Exact dimer ground states of a spin-½ chain with two dimers and a lone spin per cell

Each cell n ∈ ℤ has spins aₙ, bₙ, cₙ, dₙ and fₙ of length ½ (ħ = 1), in that order. With Tₙ = aₙ + bₙ and Uₙ = cₙ + dₙ,

H = D + λV, D = Σₙ [0.5 Tₙ² + 0.5 Uₙ²], V = Σₙ [fₙ·Tₙ₊₁ + cₙ·Tₙ + 2 fₙ·Uₙ₊₁ + fₙ·Uₙ].

Singlets on these dimers have energy 0. Bracket the range −λ₋ ≤ λ ≤ λ₊ in which no state is lower.

If C is a spin, or a sum of spins, outside a dimer of total spin T, and has length at most ℓ, then −r T²/2 ≤ C·T ≤ ℓ T²/2, with r = 1 for ℓ = ½ and ℓ + 1 otherwise, the triplet being the worst case. H ≥ 0 as long as each dimer's term in D pays for its terms in λV.

For λ > 0, the terms of V, grouped by dimer, obey (fₙ₋₁ + cₙ)·Tₙ ≥ −2 Tₙ²/2 and (fₙ₋₁ + fₙ)·Uₙ + fₙ₋₁·Uₙ ≥ −(2 + 1) Uₙ²/2, so λ₊ ≥ 1/3.

Any state with ⟨λV⟩ < 0 wins once |λ| > ⟨D⟩/|⟨V⟩|. As a product state that repeats every two cells, couple a₁ with b₁ to a singlet, so that ⟨a₁·b₁⟩ = −3/4; likewise c₁ with d₁; likewise f₁ with c₂; likewise a₂ with b₂; likewise d₂ with f₂. Per cell this has ⟨D⟩ = 3/8 and ⟨V⟩ = −9/8, so λ₊ ≤ 1/3. So λ₊ = 1/3 exactly.

For λ < 0, the terms of −V, grouped by dimer, obey −(fₙ₋₁ + cₙ)·Tₙ ≥ −Tₙ²/2 and −(fₙ₋₁ + fₙ)·Uₙ − fₙ₋₁·Uₙ ≥ −(1 + 1/2) Uₙ²/2, so λ₋ ≥ 2/3.

As a product state that repeats every cell, couple a₁ with b₁ to a singlet, so that ⟨a₁·b₁⟩ = −3/4; point c₁, d₁, f₁ up. Per cell this has ⟨D⟩ = 1 and ⟨V⟩ = 3/2, so λ₋ ≤ 2/3. So λ₋ = 2/3 exactly.